Weighted clusters for the spin-1/2 Heisenberg model in a field on the octahedral lattice, h = 4

Spins 1/2 sit on the infinite octahedral lattice (corner-sharing octahedra, as the anions of a cubic perovskite). Its 3D cell has three sites (A1 to A3), and A2(−1,0,0) is A2 shifted by (−1,0,0) cells. Each cell's twelve bonds are equivalent, with J = 1: A1–A2, A1–A2(−1,0,0), A1–A2(0,0,1), A1–A2(−1,0,1), A1–A3, A1–A3(−1,0,0), A1–A3(0,1,0), A1–A3(−1,1,0), A2–A3, A2–A3(0,1,0), A2–A3(0,0,−1), A2–A3(0,1,−1).
H = Σ J Sᵢ·Sⱼ − h Σ Sᶻᵢ counts each bond once, with h = 4 and ħ = 1. Bound the ground-state energy per site, e.

Bounds are rounded outwards (lower ones down, upper ones up), and a tiny safety margin can shift even round values. Unless stated otherwise, gaps and percentages come from the printed numbers.

Let c be the mean of ⟨S·S⟩ over the bonds and m that of ⟨Sᶻ⟩ over the sites. Then e = 4c − 4m. Let each bond take the field 0.5 |J| from each end. One bond splits by its total Sᶻ, with levels −0.75, 0.25, −0.25, 0.75. Term by term, e ≥ −4 × 0.75 = −3.0000.

Any state bounds e from above. These repeat a unit along the given cell vectors, perhaps with commuting or disjoint gates on top, so that interval arithmetic can evaluate them on the infinite lattice.
optimized unit | repeated by | e ≤
three unentangled spins | (1,0,0) (0,1,0) (0,0,1) | −1.1666
three spins with 12 commuting gates exp(−iθSᶻSᶻ), one a bond, in local axes | (1,0,0) (0,1,0) (0,0,1) | −1.2263
one 12-site cluster | (1,0,1) (1,0,−1) (0,2,0) | −1.2069
one 12-site cluster joined by three 4-site gates | (1,0,1) (1,0,−1) (0,2,0) | −1.2297

For Anderson's cluster bound, spread one cell's total couplings, 12 for c and −12 for m, over the matching terms in a cluster, to make an operator W. Averaged over its symmetry copies, ⟨W⟩ = 3e in the ground state, so e ≥ λ/3 for its lowest eigenvalue λ. The weights can be tuned, and other terms added with weights that cancel over equivalent places, since neither changes that average. These are six of 48 clusters tried with tuned weights, each the best trade-off of bound and simplicity in its size range, except V, picked as a weaker contrast:
I, A1 with four of its eight neighbours: A1, A2(−1,0,0), A3(−1,0,0), A3(−1,1,0), A2(−1,0,1)
II, a square with two of its 18 neighbours: A1, A2, A1(1,0,0), A2(0,0,1), A3, A3(0,1,0)
III, a bond with six of its twelve neighbours: A1, A2, A3, A3(0,1,0), A1(1,0,0), A2(0,0,1), A1(1,0,−1), A2(−1,0,1)
IV, A1 with its eight neighbours and two further sites: A1, A2, A3, A2(−1,0,0), A2(0,0,1), A3(−1,0,0), A3(0,1,0), A2(−1,0,1), A3(−1,1,0), A1(1,0,0), A1(−1,0,0)
V, a triangle with six of its 15 neighbours and three further sites: A1, A2, A3, A1(0,−1,0), A1(0,0,−1), A2(−1,0,0), A2(0,−1,0), A3(−1,0,0), A3(0,0,−1), A1(0,−1,−1), A2(−1,−1,0), A3(−1,0,−1)
VI, a square with ten of its 16 neighbours: A1, A2, A1(0,0,−1), A2(−1,0,0), A1(−1,0,0), A1(−1,0,−1), A3(−1,0,0), A3(−1,1,0), A3(−1,0,−1), A3(−1,1,−1), A2(−1,0,1), A2(−1,0,−1), A2(0,0,1), A2(0,0,−1)

The table has certified lower bounds on e, with the number of free weights in brackets. The gap is from a row's best bound to the best trial state's energy, relative to that energy's magnitude, 1.2297.
cluster | sites | bonds | equal weights | tuned weights | added pair terms | added three-site terms | gap | seconds
I | 5 | 8 | −1.4501 | −1.4143 (2) | −1.4014 (4) | −1.4001 (8) | 14% | 0.1
II | 6 | 12 | −1.3334 | none free | none free | none free | 8.4% | 0.2
III | 8 | 14 | −1.6181 | −1.3334 (8) | −1.3334 (20) | −1.3334 (46) | 8.4% | 1
IV | 11 | 24 | −1.4788 | −1.3229 (4) | −1.3162 (10) | −1.3153 (24) | 7.0% | 3
V | 12 | 24 | −1.4386 | none free | none free | none free | 17% | 0.7
VI | 14 | 28 | −1.6075 | −1.3206 (15) | −1.3125 (71) | not run | 6.7% | 31
On VI, tuned weights close 76% of the gap from −1.6075 and added pair terms 2.1%. The 11 sites of IV beat the 12 of V by 0.1233.

Number the sites of IV from 1 to 11. Each row's terms share its weight evenly.
for | terms | equal weight | mean in a ground state of that W | tuned weight
c | 1–2, 1–3, 1–4, 1–5, 1–6, 1–7, 1–8, 1–9 | 4 | −0.304 | 5.415
c | 2–3, 2–7, 3–5, 4–6, 4–9, 5–7, 6–8, 8–9 | 4 | 0.250 | 3.641
c | 2–10, 3–10, 4–11, 5–10, 6–11, 7–10, 8–11, 9–11 | 4 | −0.373 | 2.944
m | 1 | −12/11 | −0.357 | −2.832
m | 2, 3, 4, 5, 6, 7, 8, 9 | −96/11 | 0.434 | −7.725
m | 10, 11 | −24/11 | −0.308 | −1.443
Equal weights let m be −0.357 on site 1 but 0.434 on the equivalent site 2. Tuning gives these two terms the weights −2.8 and −0.97, and both means become 0.260 in a mixture of the tuned W's lowest states. For total Sᶻ = 3/2, 5/2, 7/2, 9/2, 11/2, W's lowest levels are −3.9580, −3.9684, −3.9689, −3.7660, −3.0000, and no other sector goes below the least of them. With these rounded weights, interval Cholesky factorization proves W ≥ −3.9689, so e ≥ −1.3230. The table's −1.3229 comes from a separate certificate, with the weights tuned to seven decimals.

That optimum still tells apart operators that the lattice makes equivalent. Added terms equalize the sets (a), (b) and (c) in turn, each the best of up to four tried, using four of the six further free weights.
set | added terms | mean just before its turn | weight
(a) | Sᶻ₁Sᶻ₁₀, Sᶻ₁Sᶻ₁₁ | 0.074 | −1.9
(a) | Sᶻ₂Sᶻ₅, Sᶻ₃Sᶻ₇, Sᶻ₄Sᶻ₈, Sᶻ₆Sᶻ₉ | 0.108 | 1.9
(b) | SˣSˣ + SʸSʸ on 1–10, 1–11 | 0.133 | −1.73
(b) | SˣSˣ + SʸSʸ on 2–5, 3–7, 4–8, 6–9 | 0.147 | 1.73
(c) | Sᶻ₁Sᶻ₂, Sᶻ₁Sᶻ₃, Sᶻ₁Sᶻ₄, Sᶻ₁Sᶻ₅, Sᶻ₁Sᶻ₆, Sᶻ₁Sᶻ₇, Sᶻ₁Sᶻ₈, Sᶻ₁Sᶻ₉ | 0.048 | −0.72
(c) | Sᶻ₂Sᶻ₃, Sᶻ₂Sᶻ₇, Sᶻ₄Sᶻ₆, Sᶻ₄Sᶻ₉, Sᶻ₃Sᶻ₅, Sᶻ₅Sᶻ₇, Sᶻ₆Sᶻ₈, Sᶻ₈Sᶻ₉ | 0.033 | −0.16
(c) | Sᶻ₂Sᶻ₁₀, Sᶻ₃Sᶻ₁₀, Sᶻ₅Sᶻ₁₀, Sᶻ₇Sᶻ₁₀, Sᶻ₄Sᶻ₁₁, Sᶻ₆Sᶻ₁₁, Sᶻ₈Sᶻ₁₁, Sᶻ₉Sᶻ₁₁ | 0.049 | 0.88
The six earlier weights are now 6.27, 3.63, 2.1, −3.01, −7.74, −1.25. With this rounding, W ≥ −3.9493, so e ≥ −1.3165, a gain of 0.0065. With unrounded weights, the three steps bring 26%, 62% and 12% of the gain. The table's −1.3162 comes from a separate certificate, with all ten free weights tuned to seven decimals.

The best lower bound is the table's entry for VI with added pair terms, whose certificate isn't printed. So −1.3125 ≤ e ≤ −1.2297, which is 0.0631 to 0.1459 below the unentangled state's −1.1666. Diagonalizing 12 sites with periods (1,1,1) (1,1,−1) (1,−1,1) gives an uncertified −1.2500.
uncertified mean | optimum of cluster VI | best trial state | difference × coefficient in e
c | −0.0666 | −0.0202 | 0.1856
m | 0.2615 | 0.2873 | −0.1032
The last column adds up to 0.0824, which differs from cluster VI's gap of 0.0828 owing to rounding.

Retuning cluster IV, without added terms, at other values of h gives these bounds, beside its uncertified means:
h | e ≥ | c | m
1 | −0.8392 | −0.19 | 0.07
2 | −0.9368 | −0.17 | 0.14
3 | −1.1191 | −0.13 | 0.19
5 | −1.6343 | 0.01 | 0.34
6 | −2.0001 | 0.13 | 0.42
8 | −3.0001 | 0.25 | 0.50
Used as a trial state at another h, the original ground state has energy e + (−m)(h − 4), which can't be below that row's bound. Since e ≤ −1.2297, h = 6 gives m ≤ (−2.0001 + 1.2297)/(−2) ≤ 0.386 and h = 2 gives m ≥ (−0.9368 + 1.2297)/2 ≥ 0.146.